Casimir bounds for spins 3/2 on a ring of 7 with third-neighbour bonds

All 7 sites have spin s = 3/2. H = Σ J Sᵢ·Sⱼ over 14 bonds:
J = 1 on 1–2, 1–4, 1–5, 1–7, 2–3, 2–5, 2–6, 3–4, 3–6, 3–7, 4–5, 4–7, 5–6, 6–7
Bound E₀, the lowest of its 16,384 energies, by splitting H into solvable pieces.

Bounds are rounded outwards (lower ones down, upper ones up). Gaps, the slack and its shares come from the printed numbers.

If H is a sum of pieces, E₀ is at least the sum of their lowest eigenvalues. S(A) sums the spins on the sites A, so S(A)² = Σ s(s+1) + 2Σ Sᵢ·Sⱼ. Two such spins of sizes a and b, coupled to c (written a ⊗ b → c), have S(A)·S(B) = [c(c+1) − a(a+1) − b(b+1)]/2. Images are under the 14 symmetries generated by (1 2)(3 7)(4 6) and (1 7 6 5 4 3 2).

Minimizing each bond, E₀ ≥ −14×(3/2)×(3/2 + 1) = −52.5. That would need S₁·S(2,4,5,7) = −4×3.75 = −15, below its minimum −10.5.

A star is a site with some of its neighbours. A linear program shares the couplings among stars:
  0.5 S₁·S(2,4,5,7) ≥ −0.5×(3/2)×(6 + 1) = −5.25 [7 images]
Pairs in several pieces get their full J: 2×0.5 = 1 on 1–2, 1–4 (and pairs equivalent by symmetry). So E₀ ≥ −7×5.25 = −36.75. No weights do better: ⟨Sᵢ·Sⱼ⟩ = −3 on 1–2, 1–7, 2–3, 3–4, 4–5, 5–6, 6–7; −2.25 on 1–4, 1–5, 2–5, 2–6, 3–6, 3–7, 4–7 obeys all such inequalities at this energy. But it makes S(1,2,5)² = 11.25 + 2×(−3 − 2×2.25) = −3.75, below its minimum 0.75.

Adding triangles:
  0.25 S₁·S(2,7) ≥ −0.25×(3/2)×(3 + 1) = −1.5; likewise S₂·S(1,3), S₃·S(2,4), S₄·S(3,5), S₅·S(4,6), S₆·S(5,7) and S₇·S(1,6)
  0.25 S(1,2,5)² ≥ 0.25×(1/2)×(3/2) = 0.1875; likewise S(1,4,5)², S(1,4,7)², S(2,3,6)², S(2,5,6)², S(3,4,7)² and S(3,6,7)²
Pairs in several pieces get their full J: 0.5 + 2×0.25 = 1 on 1–2; 2×0.5 = 1 on 1–4 (and pairs equivalent by symmetry). Subtract the squares' s(s+1) terms, 5.25×3.75 = 19.6875. So E₀ ≥ −7×1.5 + 7×0.1875 − 19.6875 = −28.875. Bicliques such as S(1,3)·S(2,4,7) gain nothing.

S(A)², S(B)² and S(A)·S(B) commute, so mixed pieces are solvable too, bonded or not:
  (29/67) S(1…7)² ≥ (29/67)×(1/2)×(3/2) = 87/268
  −(4/67) S₁·S(3,4,5,6) + (3/134) S(3,4,5,6)² is least at 3/2 ⊗ 2 → 7/2: −(4/67)×3 + (3/134)×6 = −3/67 [7 images]
  −(28/67) S₁·S(3,6) + (7/67) S(3,6)² is least at 3/2 ⊗ 3 → 9/2: −(28/67)×(9/2) + (7/67)×12 = −42/67 [7 images]
Pairs in several pieces get their full J: 58/67 + 3×3/67 = 1 on 1–2; 58/67 + 2×3/67 − 2×4/67 − 2×28/67 = 0 on 1–3; 58/67 + 14/67 + 3/67 − 2×4/67 = 1 on 1–4 (and pairs equivalent by symmetry). Subtract the squares' s(s+1) terms, (343/67)×(15/4) = 5145/268. So E₀ ≥ 87/268 − 7×3/67 − 7×42/67 − 5145/268 = −3159/134.

Any state's mean energy bounds E₀ from above. A collinear state with 2, 4, 6 down frustrates 1–5, 1–7, 2–6, 3–7 and gives −10×2.25 + 4×2.25 = −13.5. In a coupled state Sᵢ acts as gᵢS(A) (projection theorem), with g = 1 at first. Joining A to B adds the energy K times the product S(A)·S(B), where K = Σ J gᵢgⱼ over the bonds between them:
  Align S(1,3) to 3: g = 1/2.
  Align S(5,7) to 3: g = 1/2.
  S(5,7) with S₆, 3 ⊗ 3/2 → 3/2: product (3.75 − 12 − 3.75)/2 = −6, K = 2×1×(1/2) = 1, energy −6; g scales by (12 − 6)/3.75 = 8/5 and −3/5.
  S(1,3) with S₂, 3 ⊗ 3/2 → 3/2: product (3.75 − 12 − 3.75)/2 = −6, K = 2×1×(1/2) = 1, energy −6; g scales by (12 − 6)/3.75 = 8/5 and −3/5.
  S(1,2,3) with S(5,6,7), 3/2 ⊗ 3/2 → 2: product (6 − 3.75 − 3.75)/2 = −0.75, K = 3×1×(4/5)×(4/5) + 2×1×(−3/5)×(4/5) + 1×(−3/5)×(−3/5) = 1.32, energy −0.99; g scales by 1/2 and 1/2.
  S(1,2,3,5,6,7) with S₄, 2 ⊗ 3/2 → 1/2: product (0.75 − 6 − 3.75)/2 = −4.5, K = 4×1×(2/5) = 1.6, energy −7.2.
So E₀ ≤ −2×6 − 0.99 − 7.2 = −20.19, with S = 1/2.

method | certified E₀ | relative gap to −22.669
14 bonds | ≥ −52.500 | 132%
+ 77 stars | ≥ −36.750 | 62%
+ 7 triangles | ≥ −28.875 | 27%
+ 21 bicliques | ≥ −28.875 | 27%
15 pieces as above | ≥ −23.575 | 4.0%
SDP, ⟨O†O⟩ ≥ 0 for O linear in the spins (3 moments, <0.1 s) | ≥ −29.492 | 30%
SDP, O quadratic (27 moments, <0.1 s) | ≥ −23.433 | 3.4%
collinear | ≤ −13.500 | 40%
coupled | ≤ −20.190 | 11%
diagonalization (blocks ≤ 426, 0.2 s) | −22.670 to −22.669 | 0

Uncertified ⟨Sᵢ·Sⱼ⟩, averaged over images, in one of the degenerate ground states (coupled state in brackets): −2.57 (−2.30) on 1–2, −0.66 (−0.59) on 1–4. The last split's slack, −22.669 + 23.575 = 0.906, divides among its pieces by how far their means in that state (from unrounded correlations) exceed their minima:
piece | mean | minimum | share with images
−(28/67) S₁·S(3,6) + (7/67) S(3,6)² | −0.5396 | −42/67 | 67%
−(4/67) S₁·S(3,4,5,6) + (3/134) S(3,4,5,6)² | −0.0027 | −3/67 | 33%
(29/67) S(1…7)² | 87/268 | 87/268 | 0%

Diagonalization finds S = 1/2 for the ground state. It puts other total spins, led by 3/2, above −21.213, so at least 1.456 higher.